How low can the energy of ReF₇ go?

138 nonrelativistic electrons move in the continuum among 8 fixed point nuclei: one of charge 75 and seven of charge 9. All Coulomb terms are included. E is the infimum of the ground-state energy, in hartrees, over all positions of the nuclei. Bound it by hand.

Final and intermediate bounds are rounded outwards (lower ones down, upper ones up) unless marked ≈, with the constant K rounded down. Gaps come from the printed bounds.

1. The united atom. Drop every repulsion, and give a nucleus of charge Z the share Z/138 of the kinetic energy. The Hamiltonian becomes an average of bare atoms of charge 138, whose shells fill as 2, 8, 18, 32, 50, 28:
E ≥ −9522·(2 + 8/4 + 18/9 + 32/16 + 50/25 + 28/36) ≥ −102630.

2. The nearest nucleus. The potential is linear in each nuclear charge, so at worst each is 0 or 75. By Baxter's inequality the whole potential energy is at least −Σ 151/dᵢ, where dᵢ is electron i's distance from the nearest nucleus. The kinetic energy at density ρ is at least K∫ρ^(5/3) (Lieb–Thirring), with K = 2.23 (Frank, Hundertmark, Jex and Nam), and Kρ^(5/3) − Wρ ≥ −cW₊^(5/2) with c = 0.4(0.6/K)^(3/2). Here c ≤ 0.0559. For W = 151/d − 151/0.09, ∫W₊^(5/2) ≤ 8·(5π²/4)·151^(5/2)·√0.09 ≤ 8296000, so
E ≥ −0.0559·8296000 − 138·151/0.09 ≥ −695280.

3. Teller's theorem. By Lieb and Oxford, Σ 1/rᵢⱼ averages at least the Hartree energy D less 1.68∫ρ^(4/3). Since 1.68ρ^(4/3) ≤ 0.09ρ^(5/3) + 0.84²ρ/0.09, that costs 0.84²·138/0.09 ≤ 1082 and leaves K = 2.14, with c ≤ 0.0594. What remains is a Thomas–Fermi functional, in which atoms never bind, so each nucleus can be treated alone. The tangent to D at a cloud that screens Z/r to W = Z/(r(1 + ar)²) costs 0.4Z²a, and ∫W^(5/2) = (35π²/32)Z^(5/2)/√a.
Re, with a = 3.6: 0.4·75²·3.6 + 0.0594·(35π²/32)·75^(5/2)/√3.6 ≤ 24570
F, with a = 1.8: 0.4·9²·1.8 + 0.0594·(35π²/32)·9^(5/2)/√1.8 ≤ 174.5
So E ≥ −24570 − 7·174.5 − 1082 = −53747/2 ≥ −26880.

4. Separate atoms as the trial state. For this bound, take the fillings 1s² 2p⁶ 2s² 3d¹⁰ 3s² 3p⁶ 4f¹⁴ 4s² 4p⁶ 4d¹⁰ 5g¹⁵ and 1s² 2p⁶ 2s¹, which needn't be the atom's own. Average over determinants and drop exchange. By Newton's theorem each pair repels by at most ⟨1/r⟩ of its later member, so each subshell sees a point charge Z* and can be hydrogenic. Within a nodeless one there is a further factor 1 − C(4n, 2n)/16ⁿ, at most 5/8 for 1s, 0.73 for 2p, 0.78 for 3d, 0.81 for 4f and 0.83 for 5g. Some combination of hydrogenic 3d and 4d is orthogonal to the 3d already chosen, and serves as 4d with energy at most −Z*²/32; likewise for 2s, 3s, 3p, 4s and 4p.
Re 1s²: Z* = 75 − 5/16 = 74.6875, energy −2·74.6875²/2 ≤ −5578
Re 2p⁶: Z* = 75 − 2 − 2.5·0.73 = 71.175, energy −6·71.175²/8 ≤ −3799
Re 2s²: Z* = 75 − 8 − 0.5 = 66.5, energy −2·66.5²/8 ≤ −1105
Re 3d¹⁰: Z* = 75 − 10 − 4.5·0.78 = 61.49, energy −10·61.49²/18 ≤ −2100
Re 3s²: Z* = 75 − 20 − 0.5 = 54.5, energy −2·54.5²/18 ≤ −330
Re 3p⁶: Z* = 75 − 22 − 2.5 = 50.5, energy −6·50.5²/18 ≤ −850
Re 4f¹⁴: Z* = 75 − 28 − 6.5·0.81 = 41.735, energy −14·41.735²/32 ≤ −762
Re 4s²: Z* = 75 − 42 − 0.5 = 32.5, energy −2·32.5²/32 ≤ −66
Re 4p⁶: Z* = 75 − 44 − 2.5 = 28.5, energy −6·28.5²/32 ≤ −152
Re 4d¹⁰: Z* = 75 − 50 − 4.5 = 20.5, energy −10·20.5²/32 ≤ −131
Re 5g¹⁵: Z* = 75 − 60 − 7·0.83 = 9.19, energy −15·9.19²/50 ≤ −25
F 1s²: Z* = 9 − 5/16 = 8.6875, energy −2·8.6875²/2 ≤ −75.47
F 2p⁶: Z* = 9 − 2 − 2.5·0.73 = 5.175, energy −6·5.175²/8 ≤ −20.08
F 2s¹: Z* = 9 − 8 = 1, energy −1²/8 ≤ −0.12
Adding the atoms, E ≤ −14898 − 7·95.67 ≤ −15560.

Result: −26880 ≤ E ≤ −15560. Relative to the trial state's total binding, 15560, the gaps are 560% (united atom), 4368% (Baxter and Lieb–Thirring) and 72.8% (Teller). Step 1 isn't extensive: for 5 copies of ReF₇ the united atom gives −238050·(2 + 8/4 + 18/9 + 32/16 + 50/25 + 72/36 + 98/49 + 128/64 + 162/81 + 120/100) ≈ −4571000, below step 2's −3476400.